The electric field gradient at O in nitrosyl fluoride from energy bounds alone

Nitrosyl fluoride, FNO, lies in the yz plane, with z pointing from N to O and F on the +y side. It has F–N = 1.48 Å, N–O = 1.14 Å and ∠FNO = 111°. Ĥ is the Coulomb Hamiltonian of 18 electrons (6 more are frozen) in 11 orbitals: 4a′² 5a′² 6a′² 7a′² 8a′² 1a″² 9a′² 2a″² 10a′² of Hartree–Fock (RHF) in cc-pVDZ, and the lowest 2 of the 3 virtual combinations closest to the STO-3G space. Its rounded integrals define a finite-basis problem, not the continuum one. Energies are in mEh, with totals counted from E(RHF) = −228.634 Eh. The Fock levels are 4a′ −1700 (44% on O), 5a′ −1561 (74% on F), 6a′ −989 (47% on O), 7a′ −800 (45% on O), 8a′ −779, 1a″ −738, 9a′ −624 (85% on F), 2a″ −615 (74% on F), 10a′ −508 (39% on O), 3a″ 107 (58% on N) and 11a′ 267 (59% on N). Percentages are uncertified weights of orbitals on atoms and, below, of vectors in excitations i → a of the RHF determinant (only the largest are listed).

ψ is the lowest of 642 ¹A′ states (in Cs), and A is the electric field gradient at O, Σq(3x² − r²)/r⁵ over all other charges q, about that nucleus (in a.u.). Operators are projected on these states. Enclose ⟨A⟩ in ψ from the concavity of the lowest energy of Ĥ + λA, using a sharp floor under the second level and these trial states, found anew at each λ in fixed orbitals: Ritz vectors in the Hartree–Fock determinant's Krylov spaces. Bounds are rounded outwards. Widths are taken from the printed bounds; other table entries, intermediate steps and diagnostics use unrounded values.

As exceptions, the worked example's bounds on ⟨A⟩, its δ, each λ* and ratios quoted in the text come from the printed numbers. The Ritz bound U is rounded up, and Temple's L down.

Shell by shell, RHF gives −0.599 (nuclei and frozen electrons) + 2×0.208 (4a′) + 2×0.062 (5a′) + 2×0.286 (6a′) + 2×0.800 (7a′) + 2×0.768 (8a′) − 2×1.241 (1a″) + 2×0.229 (9a′) − 2×0.734 (2a″) + 2×0.792 (10a′) ≈ 1.74. A's spectrum lies between A₋ = −8.6 and A₊ = 6.6. With ψ as a trial state, the lowest ¹A′ level of Ĥ + λ(A − 1.7) obeys E₀(λ) ≤ E₀(0) + λ(⟨A⟩ − 1.7). So ⟨A⟩ is enclosed by a Ritz bound U ≥ E₀(0) and Temple's L = E − σ²/(β − E) ≤ E₀(±λ), where E and σ are a trial state's mean energy and spread. β is the second level (at λ = 0, 56% 2a″ → 3a″) rounded down, and is proved by an untimed Cholesky factorization after lifting the lowest state. λ is in mEh per a.u.

Krylov 6 (6 functions) has U = −110.24. At λ = 10, L = −113.600 − 35.223²/(143 + 113.600) ≈ −118.44, so ⟨A⟩ ≥ 1.7 + (−118.44 + 110.24)/10 ≈ 0.88. At λ = −10, L = −110.564 − 19.640²/(195 + 110.564) ≈ −111.83, so ⟨A⟩ ≤ 1.7 + (−110.24 + 111.83)/10 ≈ 1.86.
λ | E | σ | β | L | ⟨A⟩
−50 | −142.61 | 33.4 | 220 | −145.69 | ≤ 2.41
−20 | −114.18 | 21.1 | 216 | −115.54 | ≤ 1.97
−10 | −110.56 | 19.6 | 195 | −111.83 | ≤ 1.86
−5 | −109.97 | 20.9 | 183 | −111.47 | ≤ 1.95
−2 | −110.03 | 22.6 | 176 | −111.81 | ≤ 2.49
0 | −110.24 | 24.0 | 171 | −112.29 | –
2 | −110.60 | 25.7 | 165 | −113.01 | ≥ 0.31
5 | −111.43 | 28.8 | 157 | −114.52 | ≥ 0.84
10 | −113.60 | 35.2 | 143 | −118.44 | ≥ 0.88
20 | −121.23 | 51.7 | 113 | −132.66 | ≥ 0.57
50 | −176.46 | 102 | −23 | −244.15 | ≥ −0.98

Summed over excited states, the uncertified curvature −E₀″(0) is χ = 2×1.47²/282 (56% 2a″ → 3a″) + 2×0.497²/403 (66% 10a′² → 3a″²) + 2×1.70²/431 (30% 10a′ → 11a′) + 2×1.25²/499 (49% 8a′ → 11a′) + … ≈ 0.0415. If the uncertainty δ = U − L(0) = 2.05 and χ stayed constant, ±λ would give a width of 2δ/λ + χλ, which is least, 0.82, at λ* = √(4.10/0.0415) ≈ 9.9. Of the actual 0.98, rounding aside, about 46% comes from the errors of L, 43% from curvature and the rest from the error of U. Upper bounds E cannot replace L: doing so at λ = ±2 would claim [1.519, 1.593], and miss the true 1.504.

For each trial space, trying round λ in a range set by λ*, the excitation gap and A's spread, and with the width in units of 0.238, the distance from RHF's 1.742 to the uncertified true 1.504:
trial | dimension | ms each | δ | λ* | best λ tried | lower | upper | width
RHF | 1 | <0.1 | 880 | 210 | 20, −50 | A₋ | A₊ | 64
Krylov 2 | 2 | 1 | 140 | 82 | 20, −50 | −9 | 6 | 63
Krylov 4 | 4 | 2 | 13 | 25 | ±20 | −0.2 | 2.5 | 11
Krylov 6 | 6 | 2 | 2.0 | 9.9 | ±10 | 0.88 | 1.86 | 4.1
Krylov 8 | 8 | 3 | 0.69 | 5.8 | ±5 | 1.17 | 1.70 | 2.2
Krylov 12 | 12 | 5 | 0.024 | 1.1 | ±1 | 1.457 | 1.548 | 0.38
Krylov 16 | 16 | 6 | 0.00039 | 0.14 | ±0.1 | 1.497 | 1.510 | 0.055

From Krylov 6 to Krylov 16, δ shrinks 5100-fold and the width 75-fold. The RHF value, 1.7424, is first excluded by Krylov 8, and Krylov 16 proves that correlation in this space lowers ⟨A⟩ by 0.232 to 0.246 a.u. ⟨A⟩ is positive, as Krylov 6 is the first to prove. Of the uncertified shift, −0.238, changes of occupation (chiefly 1a″ −0.051, 2a″ −0.039, 10a′ −0.054, 3a″ +0.100 and 11a′ +0.087) supply −0.165. The other −0.073 is off-diagonal, A_pq times the density matrix, with its largest terms from 2a″–3a″ (2×1.30×(−0.0678) ≈ −0.18), 1a″–3a″ (2×1.69×0.0312 ≈ 0.11) and 1a″–2a″ (2×0.968×0.0291 ≈ 0.056).

Varying N–O, with new orbitals but λ kept near its best value above, Krylov 16 gives:
N–O | RHF value | β − U | δ | λ | lower | upper
1.00 Å | 1.61 | 333 | 0.00017 | ±0.1 | 1.4111 | 1.4187
1.14 Å | 1.74 | 282 | 0.00039 | ±0.1 | 1.497 | 1.510
1.30 Å | 1.7 | 246 | 0.0016 | ±0.2 | 1.545 | 1.569
1.50 Å | 0.99 | 216 | 0.0044 | ±0.5 | 1.353 | 1.387
1.80 Å | −2.63 | 122 | 0.66 | ±0.5 | −0.3 | 2.5

So ⟨A⟩ rises at each step up to 1.30 Å.